Replacing the long-range repulsion in the anion of acrylic acid by a short-range lower bound

The neutral parent is C₃H₄O₂, with the SMILES C=CC(=O)O. Its five heavy atoms, numbered in that order, have one π orbital each, and the four bonds are 1–2–3–4 and 3–5. The Hamiltonian is H = −t Σ hᵢⱼ + Σ εᵢnᵢ + U Σ nᵢ↑nᵢ↓ + Σ Vᵢⱼ(nᵢ − zᵢ)(nⱼ − zⱼ), where hᵢⱼ = Σσ (c†ᵢσ cⱼσ + h.c.) hops along a bond. Here t = 2.4 eV and U = 11.13 eV. The site energy εᵢ is −4 eV on oxygen 4, −12 eV on oxygen 5, and 0 elsewhere. The core charge zᵢ is 2 on atom 5, and 1 elsewhere. The geometry is idealized as flat, with bonds of 1.4 Å and 120° angles; 1–2–3–5 is trans. The last sum has each pair of atoms once. At r Å apart, Vᵢⱼ is the Mataga–Nishimoto form U/(1 + Ur/14.4) rounded to 0.01 eV, which at the shortest distances gives 5.35 eV at 1.40 Å, 3.87 eV at 2.425 Å and 3.52 eV at 2.80 Å.

E₀ is the lowest energy of this finite Pariser–Parr–Pople model with seven π electrons. How much of the repulsion can a short-range model keep, while staying below it as an operator?

Bounds are rounded outwards (lower ones down, upper ones up), and the uniform repulsion W is rounded down. Errors come from the printed numbers.

Up to one-body terms the repulsion is ½Σᵢⱼ Vᵢⱼnᵢnⱼ, with Vᵢᵢ = U. Its rows are:
atom 1: 11.13, 5.35, 3.87, 3.52, 2.88
atom 2: 5.35, 11.13, 5.35, 3.87, 3.87
atom 3: 3.87, 5.35, 11.13, 5.35, 5.35
atom 4: 3.52, 3.87, 5.35, 11.13, 3.87
atom 5: 2.88, 3.87, 5.35, 3.87, 11.13

Put xᵢ = nᵢ − ρᵢ, with ρ = (1.14, 1.16, 0.99, 1.78, 1.93) rounded from the density of H's numerical ground state, so that Σxᵢ = 0; all eigenvalues below are on such neutral vectors. If V − W is positive semidefinite on them, dropping ½x·(V − W)x can only lower the energy. This is Onsager's argument, and it leaves the repulsion W and a one-body potential. The simpler model's ground state, tried in the full H, also gives an upper bound. A uniform on-site W can be as large as V's least eigenvalue, 4.827 eV, whose charge pattern is (0.29, −0.51, 0.73, −0.29, −0.22). With W = 4.82 eV, the dropped term's mean in H's numerical ground state is spread over V's eigenvectors as follows.

eigenvalue v | ⟨x²⟩ along it | ½(v − 4.82)⟨x²⟩
4.827 | 0.5217 | 0.002
5.983 | 0.3120 | 0.181
7.260 | 0.1610 | 0.196
9.138 | 0.1620 | 0.350

A small semidefinite program then chooses, for each of two ranges, a W that is positive semidefinite on neutral vectors and makes that mean nearly least, and V − W ⪰ 0 is checked exactly after rounding. The table has each entry where some W isn't 0.

atom or pair | V | W on-site | W up to one bond
1 | 11.13 | 4.81 | 8.41
2 | 11.13 | 5.36 | 7.55
3 | 11.13 | 3.89 | 5.88
4 | 11.13 | 6.56 | 6.77
5 | 11.13 | 7.47 | 6.47
1–2 | 5.35 | 0 | 2.37
2–3 | 5.35 | 0 | 0.95
3–4 | 5.35 | 0 | 0.60
3–5 | 5.35 | 0 | 0.73

Each interacting model's energy is certified by Cholesky factorization in every spin sector, in about 0.01 s. The best determinant found gives −15.303 eV, which is 0.421 eV above the last row's upper bound. Errors are measured from that bound, as shares of this correlation energy.

W | largest eigenvalue of V − W | dropped term's mean in H's state | Σ⟨nᵢ↑nᵢ↓⟩ in the simpler model | E₀ ≥ | E₀ ≤ | lower bound's error
none (Hartree) | 9.14 | 3.517 | 2.48 | −20.494 | −14.122 | 1133%
uniform on-site | 4.32 | 0.729 | 2.37 | −16.537 | −15.626 | 193%
on-site | 3.82 | 0.558 | 2.38 | −16.333 | −15.667 | 145%
up to one bond | 0.98 | 0.066 | 2.34 | −15.792 | −15.722 | 16%
all of V | 0.00 | 0.000 | 2.34 | −15.725 | −15.724 | –

Cutting V off in the fluctuations x, while keeping the one-body potential, isn't safe. Taking U alone or U and the bonds' Vᵢⱼ as W leaves least eigenvalues of −6.30 and −6.27 eV in V − W, and gives energies of about −13.493 and −15.483 eV, both above E₀.